The critical coupling of a confined well in two dimensions

(a) A particle in two dimensions is kept in r < 1, with ψ = 0 at r = 1. It has H = p² − λv, with ħ = 1 and v = (1 − 2r²)². Enclose the coupling λ₁ above which it has a negative level.
(b) Enclose the coupling λ₁ above which it has a negative level with angular momentum ℓ = 1. The rest is as in (a).

Bounds are rounded outwards (lower ones down, upper ones up). Gaps and percentages come from the rounded numbers as printed.

(a) The lowest state f is radial. Here ∇²f = f″ + f′/r, with weight r. The wall sets f(1) = 0. Let G invert f ↦ −∇²f; here Grⁿ = (1 − rⁿ⁺²)/((n + 2)²). Then 1/λ₁ is the top eigenvalue of the positive Birman–Schwinger operator K = Gv. The trace of K is (Gv)(0) = 1/4 − 1/4 + 1/9 = 1/9, so λ₁ ≥ 9.

For f > 0 and g = Kf, −∇²g = vf, so Barta's inequality and the Rayleigh quotient of g give inf f/g ≤ λ₁ ≤ ∫vfg/∫vg². Integrals use ∫rⁿ = 1/(n + 2) with the weight.

With f = 1, vf = 1 − 4r² + 4r⁴ and g = (1/36)h, where h = 4 − 9r² + 9r⁴ − 4r⁶.
  (1 − r)(1 + r)(4 − 5r² + 4r⁴)(f/g − 9) = 81r² − 81r⁴ + 36r⁶ = 36r²(r² − 9/8)² + 567r²/16 ≥ 0
  ∫vfh = 2 − 25/4 + 61/6 − 19/2 + 26/5 − 4/3 = 17/60
  ∫vh² = 8 − 34 + 505/6 − 547/4 + 1541/10 − 365/3 + 458/7 − 22 + 32/9 = 1051/1260
So λ₁ ≥ 9 and λ₁ ≤ 36·(17/60)/(1051/1260) = 12852/1051 < 12.23.

So 9.00 ≤ λ₁ ≤ 12.23, a gap of 27% of λ₁ itself. Numerically (uncertified) λ₁ ≈ 11.835. On the same scale the lower bounds 9.00 and 9.00 miss it by 24% and 24%, and the upper by 3.3%.

(b) Writing ψ = re^(iθ)f(r) makes f a radial function in 4 dimensions, with ∇²f = f″ + 3f′/r and weight r³. Let G invert f ↦ −∇²f; here Grⁿ = (1 − rⁿ⁺²)/((n + 2)(n + 4)). The trace of K is (Gv)(0) = 1/8 − 1/6 + 1/12 = 1/24, so λ₁ ≥ 24.

Integrals use ∫rⁿ = 1/(n + 4) with the weight.

With f = 1, vf = 1 − 4r² + 4r⁴ and g = (1/24)h, where h = 1 − 3r² + 4r⁴ − 2r⁶.
  (1 − r)(1 + r)(1 − 2r² + 2r⁴)(f/g − 24) = 72r² − 96r⁴ + 48r⁶ = 48r²(r² − 1)² + 24r² ≥ 0
  ∫vfh = 1/4 − 7/6 + 5/2 − 3 + 2 − 4/7 = 1/84
  ∫vh² = 1/4 − 5/3 + 45/8 − 12 + 52/3 − 120/7 + 45/4 − 40/9 + 4/5 = 11/2520
So λ₁ ≥ 24 and λ₁ ≤ 24·(1/84)/(11/2520) = 720/11 < 65.5.

With f = 1 − 3r² + 4r⁴ − 2r⁶, vf = 1 − 7r² + 20r⁴ − 30r⁶ + 24r⁸ − 8r¹⁰ and g = (1/840)h, where h = 23 − 105r² + 245r⁴ − 350r⁶ + 315r⁸ − 168r¹⁰ + 40r¹².
  (23 − 82r² + 163r⁴ − 187r⁶ + 128r⁸ − 40r¹⁰)(f/g − 36) = 12 + 1272r² − 4188r⁴ + 6732r⁶ − 4608r⁸ + 1440r¹⁰ = r²(r² − 1/2)²[1440(r² − 11/10)² + 7308/5] + r²(471 − 192r²) + 12 ≥ 0
  ∫vfh = 23/4 − 133/3 + 180 − 971/2 + 3789/4 − 19427/14 + 1546 − 11725/9 + 810 − 3876/11 + 96 − 160/13 = 673/9009
  ∫vh² = 529/4 − 3473/3 + 43731/8 − 17605 + 507395/12 − 79117 + 943771/8 − 1274306/9 + 547437/4 − 1162210/11 + 383621/6 − 381248/13 + 67264/7 − 6016/3 + 200 = 12284/9009
So λ₁ ≥ 36 and λ₁ ≤ 840·(673/9009)/(12284/9009) = 141330/3071 < 46.1.

So 36.0 ≤ λ₁ ≤ 46.1, a gap of 22% of λ₁ itself. Numerically (uncertified) λ₁ ≈ 45.24. On the same scale the lower bounds 24.0, 24.0 and 36.0 miss it by 47%, 47% and 20%, and the upper bounds 65.5 and 46.1 by 45% and 1.9%.